A particle in a wavy disc with the harmonics 1, 3 and 6

A hard wall follows (ρ cos t, ρ sin t), with ρ = 1 + 0.4 cos t − 0.05 cos 3t + 0.02 cos 6t. Bound the lowest eigenvalue λ of the continuum −∇² inside.

Bounds, including those on the sums u and v, are rounded outwards (lower ones down, upper ones up). Percentages come from the printed bounds.

The area is 1.08145π, so Faber–Krahn gives λ ≥ 5.347. In polar coordinates, these two sums solve −∇²ψ = k²ψ exactly, for k = 2.3 and 2.38:

u = J₀(2.3r) + 0.99 J₁(2.3r) cos θ + 0.18 J₂(2.3r) cos 2θ − 0.34 J₃(2.3r) cos 3θ + 0.27 J₄(2.3r) cos 4θ − 0.25 J₅(2.3r) cos 5θ + 2.2 J₆(2.3r) cos 6θ
v = J₀(2.38r) + 1.2 J₁(2.38r) cos θ + 0.14 J₂(2.38r) cos 2θ − 0.2 J₃(2.38r) cos 3θ + 0.17 J₅(2.38r) cos 5θ + 1.6 J₆(2.38r) cos 6θ

Along the part of the wall that symmetry doesn't repeat, with each term rounded to three decimals and left out if that gives zero:

t | r | u on the wall | v on the wall
0° | 1.370 | −0.307 + 0.278 + 0.087 − 0.114 + 0.041 − 0.013 + 0.033 = 0.005 | −0.335 + 0.284 + 0.067 − 0.071 + 0.010 + 0.028 = −0.017
15° | 1.351 | −0.294 + 0.285 + 0.076 − 0.079 + 0.020 − 0.003 = 0.005 | −0.324 + 0.296 + 0.059 − 0.049 + 0.003 = −0.015
30° | 1.326 | −0.277 + 0.274 + 0.044 − 0.019 + 0.010 − 0.027 = 0.005 | −0.309 + 0.290 + 0.034 − 0.008 − 0.024 = −0.017
45° | 1.318 | −0.271 + 0.229 + 0.076 − 0.037 + 0.008 = 0.005 | −0.303 + 0.243 + 0.047 − 0.006 = −0.019
60° | 1.270 | −0.232 + 0.182 − 0.044 + 0.100 − 0.016 − 0.005 + 0.022 = 0.007 | −0.268 + 0.198 − 0.034 + 0.063 + 0.004 + 0.019 = −0.018
75° | 1.139 | −0.106 + 0.119 − 0.072 + 0.057 + 0.012 − 0.006 = 0.004 | −0.147 + 0.136 − 0.057 + 0.036 + 0.005 = −0.027
90° | 0.980 | 0.081 − 0.073 + 0.014 − 0.005 = 0.017 | 0.038 − 0.059 − 0.005 = −0.026
105° | 0.861 | 0.235 − 0.148 − 0.054 − 0.030 + 0.004 + 0.002 = 0.009 | 0.195 − 0.178 − 0.044 − 0.019 − 0.001 = −0.047
120° | 0.770 | 0.357 − 0.288 − 0.027 − 0.032 − 0.003 + 0.001 = 0.008 | 0.321 − 0.349 − 0.022 − 0.021 + 0.001 = −0.070
135° | 0.682 | 0.474 − 0.397 − 0.017 − 0.004 = 0.056 | 0.442 − 0.485 − 0.011 = −0.054
150° | 0.634 | 0.536 − 0.473 + 0.020 − 0.001 = 0.082 | 0.507 − 0.581 + 0.016 = −0.058
165° | 0.649 | 0.516 − 0.533 + 0.036 + 0.014 + 0.002 = 0.035 | 0.487 − 0.653 + 0.029 + 0.009 = −0.128
180° | 0.670 | 0.489 − 0.558 + 0.044 + 0.022 + 0.004 + 0.001 + 0.001 = 0.003 | 0.458 − 0.683 + 0.036 + 0.014 + 0.001 = −0.174

A fine grid with a bound on the second derivative proves u ≥ 0.0016 and v ≤ −0.015 on the whole wall. As v(0) = 1, a nodal domain of v lies inside, so λ ≤ 2.38² = 5.6644. If u were negative somewhere inside, that nodal domain would have the level 2.3², and so by Faber–Krahn an area of at least 1.093π. The area 1.08145π is too small. So u is positive, and by Barta λ ≥ 2.3² = 5.29, which falls short of the first bound. Linear programs for the coefficients, which must leave a margin for the gaps in the grid, give:

highest order | lower | upper | gap/upper | time
0 | 3.08 | none found | – | 0.2 s
1 | 4.88 | 6.03 | 19% | 0.4 s
2 | 4.89 | 5.67 | 14% | 0.4 s
4 | 5.24 | 5.57 | 5.9% | 0.4 s
7 | 5.31 | 5.49 | 3.3% | 0.8 s
11 | 5.388 | 5.423 | 0.65% | 1.2 s
17 | 5.392 | 5.420 | 0.52% | 1.1 s

The best lower bound, 5.392, beats Faber–Krahn by 0.84%.